Cluster expansion of a lattice gas on the fcc lattice of corners and face centres: how to share the energy among clusters

The infinite fcc lattice of corners and face centres consists of the integer points (x, y, z) with no odd coordinate (type A) or two (type B), with metric R² = x² + y² + z². Each site has an occupation n = 0 or 1, and H = Σ V nᵢnⱼ + Σ W nᵢnⱼnₖ − Σ μ nᵢ, counting each pair once, with couplings labelled by symmetry class. W₁ acts on every image of the equilateral triangle (0,0,0), (1,1,0), (1,0,1) (6 per site). W₂ acts on every image of the equilateral triangle (1,1,0), (1,0,1), (0,1,1) (2 per site).

class | R² | example | pairs per site
1 | 2 | (0,0,0) to (1,1,0), A–B | 3
1′ | 2 | (1,1,0) to (1,0,1), B–B | 3
2 | 4 | (−1,1,0) to (1,1,0), B–B, ends share 2 class-1 neighbours | 3/2

Bound the ground-state energy per site, E₀, for (V₁, V₁′, V₂, W₁, W₂, μ) = (−6, 5, 2, 3, −2, 19), (−5, −2, 2, 1, 3, 7) and (12, 5, 1, −1, 1, 27).

With spatial averages θ = ⟨n⟩, P = ⟨nᵢnⱼ⟩ and T = ⟨nᵢnⱼnₖ⟩, the energy per site is E = 3V₁P₁ + 3V₁′P₁′ + (3/2)V₂P₂ + 6W₁T₁ + 2W₂T₂ − (1/4)μθ_A − (3/4)μθ_B. If a cluster's energy ε averages to E over its symmetry images, then E₀ ≥ min ε. Equal shares divide each coefficient by the number of such terms in the cluster. Optimized shares, from a linear program, move weight between terms that are congruent under the lattice's symmetries. Consistent marginals also allow differences of congruent products that are not in H, which average to zero too. Every bound is checked exactly on all states. The clusters need not be nested, and a site's letter also stands for its value.

sites | cluster | terms in θ_A, θ_B, P₁, P₁′, P₂, T₁, T₂ | states up to symmetry
6 | a (0,0,0), b (−1,1,0), c (1,1,0), d (−1,0,1), e (1,0,1), f (0,1,1) | 1, 5, 5, 6, 2, 6, 2 | 28
9 | a (−1,−1,0), b (1,−1,0), c (0,0,0), d (−1,1,0), e (1,1,0), f (0,−1,1), g (−1,0,1), k (1,0,1), l (0,1,1) | 1, 8, 8, 12, 6, 12, 4 | 102
13 | a (0,−1,−1), b (−1,0,−1), c (1,0,−1), d (0,1,−1), e (−1,−1,0), f (1,−1,0), g (0,0,0), k (−1,1,0), l (1,1,0), m (0,−1,1), o (−1,0,1), p (1,0,1), r (0,1,1) | 1, 12, 12, 24, 12, 24, 8 | 288
14 | a (0,−1,−1), b (2,−1,−1), c (1,0,−1), d (0,1,−1), e (2,1,−1), f (1,−1,0), g (0,0,0), k (2,0,0), l (1,1,0), m (0,−1,1), o (2,−1,1), p (1,0,1), r (0,1,1), s (2,1,1) | 2, 12, 16, 20, 10, 24, 8 | 1326

The 6-site cluster can be checked by hand. The table below lists its states up to symmetry, with their sums of the terms in θ_A, θ_B, P₁, P₁′, P₂, T₁, T₂, and their energies.
For (−6, 5, 2, 3, −2, 19), equal shares for (θ_A, θ_B, P₁, P₁′, P₂, T₁, T₂) are (−19/4, −57/20, −18/5, 5/2, 3/2, 3, −2), which gives ε₁ ≥ −353/20. Adding −(43/10)af + (43/40)(ab + ac + ad + ae), which averages to 0, gives ε₁′ ≥ −31/2.
For (−5, −2, 2, 1, 3, 7), equal shares are (−7/4, −21/20, −3, −1, 3/2, 1, 3), which gives ε₂ ≥ −299/20. Adding −(7/40)(abf + acf + adf + aef) + (7/20)(abd + ace), which averages to 0, gives ε₂′ ≥ −57/4.
For (12, 5, 1, −1, 1, 27), equal shares are (−27/4, −81/20, 36/5, 5/2, 3/4, −1, 1), which gives ε₃ ≥ −97/10. Adding −(1/5)f + (1/20)(b + c + d + e) − (3/8)(bf + cf + df + ef) + (3/4)(bd + ce), which averages to 0, gives ε₃′ ≥ −8.

abcdef | sums of its terms | 20ε₁ | 40ε₁′ | 20ε₂ | 40ε₂′ | 20ε₃ | 40ε₃′
000000 | 0, 0, 0, 0, 0, 0, 0 | 0 | 0 | 0 | 0 | 0 | 0
000001 | 0, 1, 0, 0, 0, 0, 0 | −57 | −114 | −21 | −42 | −81 | −170
000010 | 0, 1, 0, 0, 0, 0, 0 | −57 | −114 | −21 | −42 | −81 | −160
000011 | 0, 2, 0, 1, 0, 0, 0 | −64 | −128 | −62 | −124 | −112 | −245
000110 | 0, 2, 0, 0, 1, 0, 0 | −84 | −168 | −12 | −24 | −147 | −290
000111 | 0, 3, 0, 2, 1, 0, 0 | −41 | −82 | −73 | −146 | −128 | −290
001010 | 0, 2, 0, 1, 0, 0, 0 | −64 | −128 | −62 | −124 | −112 | −190
001011 | 0, 3, 0, 3, 0, 0, 1 | −61 | −122 | −63 | −126 | −73 | −150
001100 | 0, 2, 0, 0, 0, 0, 0 | −114 | −228 | −42 | −84 | −162 | −320
001101 | 0, 3, 0, 2, 0, 0, 0 | −71 | −142 | −103 | −206 | −143 | −320
001110 | 0, 3, 0, 1, 1, 0, 0 | −91 | −182 | −53 | −106 | −178 | −320
001111 | 0, 4, 0, 4, 1, 0, 1 | −38 | −76 | −74 | −148 | −89 | −195
011110 | 0, 4, 0, 2, 2, 0, 0 | −68 | −136 | −64 | −128 | −194 | −320
011111 | 0, 5, 0, 6, 2, 0, 2 | −5 | −10 | −45 | −90 | −35 | −70
100000 | 1, 0, 0, 0, 0, 0, 0 | −95 | −190 | −35 | −70 | −135 | −270
100001 | 1, 1, 1, 0, 0, 0, 0 | −224 | −620 | −116 | −232 | −72 | −152
100010 | 1, 1, 1, 0, 0, 0, 0 | −224 | −405 | −116 | −232 | −72 | −142
100011 | 1, 2, 2, 1, 0, 1, 0 | −243 | −615 | −197 | −401 | 21 | 21
100110 | 1, 2, 2, 0, 1, 0, 0 | −323 | −560 | −167 | −334 | 6 | 16
100111 | 1, 3, 3, 2, 1, 2, 0 | −232 | −550 | −248 | −510 | 129 | 224
101010 | 1, 2, 2, 1, 0, 1, 0 | −243 | −400 | −197 | −380 | 21 | 76
101011 | 1, 3, 3, 3, 0, 3, 1 | −192 | −470 | −218 | −436 | 164 | 324
101100 | 1, 2, 2, 0, 0, 0, 0 | −353 | −620 | −197 | −394 | −9 | −14
101101 | 1, 3, 3, 2, 0, 2, 0 | −262 | −610 | −278 | −570 | 114 | 194
101110 | 1, 3, 3, 1, 1, 1, 0 | −342 | −555 | −248 | −482 | 99 | 234
101111 | 1, 4, 4, 4, 1, 4, 1 | −181 | −405 | −269 | −545 | 272 | 527
111110 | 1, 4, 4, 2, 2, 2, 0 | −331 | −490 | −299 | −570 | 207 | 482
111111 | 1, 5, 5, 6, 2, 6, 2 | −100 | −200 | −260 | −520 | 430 | 860

For (−6, 5, 2, 3, −2, 19), take particles only at (0,0,0), (0,1,1), (0,0,2), (1,0,3), with periods (2,0,0), (0,2,0), (0,0,4) (8-site cell, space group P4₂/mmc). Its moments (θ_A, θ_B, P₁, P₁′, P₂, T₁, T₂) are (1, 1/3, 1/3, 0, 1/6, 0, 0), so E₀ ≤ −15. The table gives a lowest state of each cluster under equal shares, and its lower bounds. Gaps, in brackets, are relative to the ordering energy (a uniformly random configuration’s energy minus this one’s), −31/4 + 15 = 29/4. Consistent marginals gain nothing over optimized shares on these clusters. An entry “same” repeats the bound to its left.

sites | lowest state | equal | optimized
6 | 101100 | −353/20 (37%) | −31/2 (6.9%)
9 | 111110000 | −151/8 (53%) | −15
13 | 0001111000001 | −15 | same
14 | 11011011011011 | −417/20 (81%) | −15

So E₀ = −15. On 6 sites equal shares pick 101100, which, averaged over the cluster's symmetries, gives ⟨ab⟩ = 1/2 but ⟨af⟩ = 0, although these are congruent.

For (−5, −2, 2, 1, 3, 7), take vacancies only at (3,3,0), (0,1,1), (2,1,1), (3,3,2), (1,0,3), (1,2,3), with periods (4,0,0), (0,4,0), (0,0,4) (32-site cell, space group Pm-3n). Its moments are (1, 3/4, 3/4, 1/2, 1/2, 1/2, 1/4), so E₀ ≤ −223/16. Gaps, in brackets, are relative to the ordering energy, −13/2 + 223/16 = 119/16. Consistent marginals gain nothing over optimized shares on these clusters.

sites | lowest state | equal | optimized
6 | 111110 | −299/20 (14%) | −57/4 (4.2%)
9 | 111110110 | −231/16 (6.7%) | −223/16
13 | 0111111011101 | −223/16 | same
14 | 11011111111011 | −603/40 (15%) | −223/16

So E₀ = −223/16. On 6 sites equal shares pick 111110, which gives ⟨abd⟩ = 1 but ⟨abf⟩ = 0.

For (12, 5, 1, −1, 1, 27), take particles only at (1,1,0), (0,1,1), (1,1,2), (1,0,3), with periods (2,0,0), (0,2,0), (0,0,4) (8-site cell, space group P4₂/mmc). Its moments are (0, 2/3, 0, 1/3, 1/2, 0, 0), so E₀ ≤ −31/4. Gaps, in brackets, are relative to the ordering energy, −7/8 + 31/4 = 55/8. Consistent marginals gain nothing over optimized shares on these clusters.

sites | lowest state | equal | optimized
6 | 011110 | −97/10 (28%) | −8 (3.6%)
9 | 110110001 | −293/32 (20%) | −31/4
13 | 0110110111001 | −31/4 | same
14 | 11011000011011 | −123/10 (66%) | −31/4

So E₀ = −31/4. On 6 sites equal shares pick 011110, which gives ⟨bd⟩ = 1 but ⟨bf⟩ = 0.

The linear programs for the two largest clusters took 0.1 s on 13 sites and 0.4 s on 14 sites.